Is there a bond in the 8kγ state of an electron and the charges 1 and 0.8?

An electron in ℝ³ has H = −½Δ − 1/r_A − 0.8/r_B in atomic units, with A and B fixed R apart. In ξ = (r_A+r_B)/R and η = (r_B−r_A)/R, the level that becomes 8k in the united atom, 8kγ, has axial angular momentum m = 4, no node in ξ and 3 nodes in η. With its energy E(R), does W = E + 0.8/R have a well, or dip under its limit at infinite R?

Bounds are rounded outwards (lower ones down, upper ones up), with the well's depth rounded down and distances after "good to" up. The percentage comes from the printed numbers.

5gγ, 6hγ, 7iγ and 8kγ never cross, so at large R they end at −1/50 (n = 5 on A), −1/72 (n = 6 on A), −8/625 (n = 5 on B) and −1/98 (n = 7 on A), 8kγ with parabolic numbers n₁ = 0, n₂ = 2. There W ≈ −1/98 − 84/(5R²) + 2352/(5R³) (uncertified), which attracts at long range through the n = 7 state's dipole in the field of charge 0.8.

With E = −2p²/R², 2r_Ar_B(H−E) is the sum of X = −∂(ξ²−1)∂ + 16/(ξ²−1) + p²(ξ²−1) − 1.8Rξ on ξ > 1 and Y = −∂(1−η²)∂ + 16/(1−η²) + p²(1−η²) − 0.2Rη on |η| < 1. X's lowest eigenvalue α and Y's fourth β grow with p and cancel at the level, so 8kγ lies above a trial energy exactly when α + β > 0 there. On Laguerre and Legendre series, X and Y are diagonal plus a sum of squares. Dropping the squares beyond a cut gives exact floors under α and β, and zeroing the coefficients beyond it gives ceilings.
An uncertified scan of the curve suggests three distances, and their energies the trial value W = −0.0122, where p² = 0.4R + 0.0061R²:
R = 80, p² ≈ 71.040: α ≥ −101.9 and β ≥ 102.3, so α + β ≥ 0.4.
R = 90, p² ≈ 85.410: α ≤ −112.8 and β ≤ 112.5, so α + β ≤ −0.3.
R = 100, p² ≈ 101.00: α ≥ −123.8 and β ≥ 124.0, so α + β ≥ 0.2.
So W is under −0.0122 at 90 but above it at 80 and 100, and has a minimum between. Shorter cuts at N Laguerre and L Legendre terms show how many that takes:
N | L | W(80) ≥ | W(90) ≤ | W(100) ≥ | well? | time
2 | 5 | −0.01683 | −0.01114 | −0.02248 | undecided | 4 ms
2 | 7 | −0.01411 | −0.01201 | −0.01578 | undecided | 5 ms
3 | 9 | −0.01228 | −0.01224 | −0.01281 | undecided | 6 ms
3 | 11 | −0.01214 | −0.01225 | −0.01219 | yes | 7 ms
4 | 13 | −0.01212 | −0.01225 | −0.01216 | yes | 6 ms

Closer triples narrow it. W(90) is at least 4.9×10⁻⁶ under W(88) and 4.8×10⁻⁶ under W(92). W(90) is at least 3.9×10⁻⁸ under W(89.8) and 5.9×10⁻⁸ under W(90.2). So a minimum lies within 0.2 of 90, where W ≤ −0.01225.

Here are more enclosures along 8kγ. The kinetic energy T, and W's slope, which the virial theorem gives as −(W+T)/R from unrounded values, are uncertified.
R | E | W + 1/98 | T | slope
54 | [−0.02431, −0.02430] | [0.00070, 0.00072] | 0.0205 | −0.00020
72 | [−0.02286, −0.02285] | [−0.00155, −0.00153] | 0.0164 | −6.5×10⁻⁵
90 | [−0.02115, −0.02114] | [−0.00206, −0.00204] | 0.0123 | 5×10⁻⁸
110 | [−0.01919, −0.01918] | [−0.00172, −0.00170] | 0.00885 | 2.8×10⁻⁵
140 | [−0.01682, −0.01681] | [−0.00091, −0.00089] | 0.00829 | 2.0×10⁻⁵
220 | [−0.01416, −0.01415] | [−0.00032, −0.00030] | 0.00988 | 2.9×10⁻⁶
300 | [−0.01305, −0.01304] | [−0.00018, −0.00016] | 0.0100 | 1.1×10⁻⁶

To cover the gaps between these points, note that the product RE falls as R grows, with slope −T. So a floor under E at R keeps W ≥ −0.014 inwards as far as (RE + 0.8)/(−0.014):
E(300) ≥ −0.0131 gives RW ≥ −3.13, good to 224.
E(224) ≥ −0.0141 gives RW ≥ −2.3584, good to 169.
E(169) ≥ −0.0155 gives RW ≥ −1.8195, good to 130.
E(130) ≥ −0.0175 gives RW ≥ −1.475, good to 106.
E(106) ≥ −0.0196 gives RW ≥ −1.2776, good to 92.
E(92) ≥ −0.021 gives RW ≥ −1.132, good to 81.
E(81) ≥ −0.0221 gives RW ≥ −0.9901, good to 71.
E(71) ≥ −0.023 gives RW ≥ −0.833, good to 60.
E(60) ≥ −0.0239 gives RW ≥ −0.634, good to 46.
E(46) ≥ −0.0249 gives RW ≥ −0.3454, good to 25.
E(25) ≥ −0.0255 gives RW ≥ 0.1625, good to 0.
That is 11 steps. W ≥ −0.0126 takes 25 steps (0.2 s). W ≥ −0.01231 takes 60 steps (0.4 s).

So the least W for R ≤ 300 is in [−0.01231, −0.01225], a gap of 2.9% of the depth 0.00204 that comes next. 8kγ is bound by at least 0.00204 hartree (0.055 eV) against −1/98. Multiplying both charges by t, at R/t, multiplies E by t² and the repulsion by t³, so it stays bound for t < 1 + 0.00204×90/0.8, which is at least 1.22.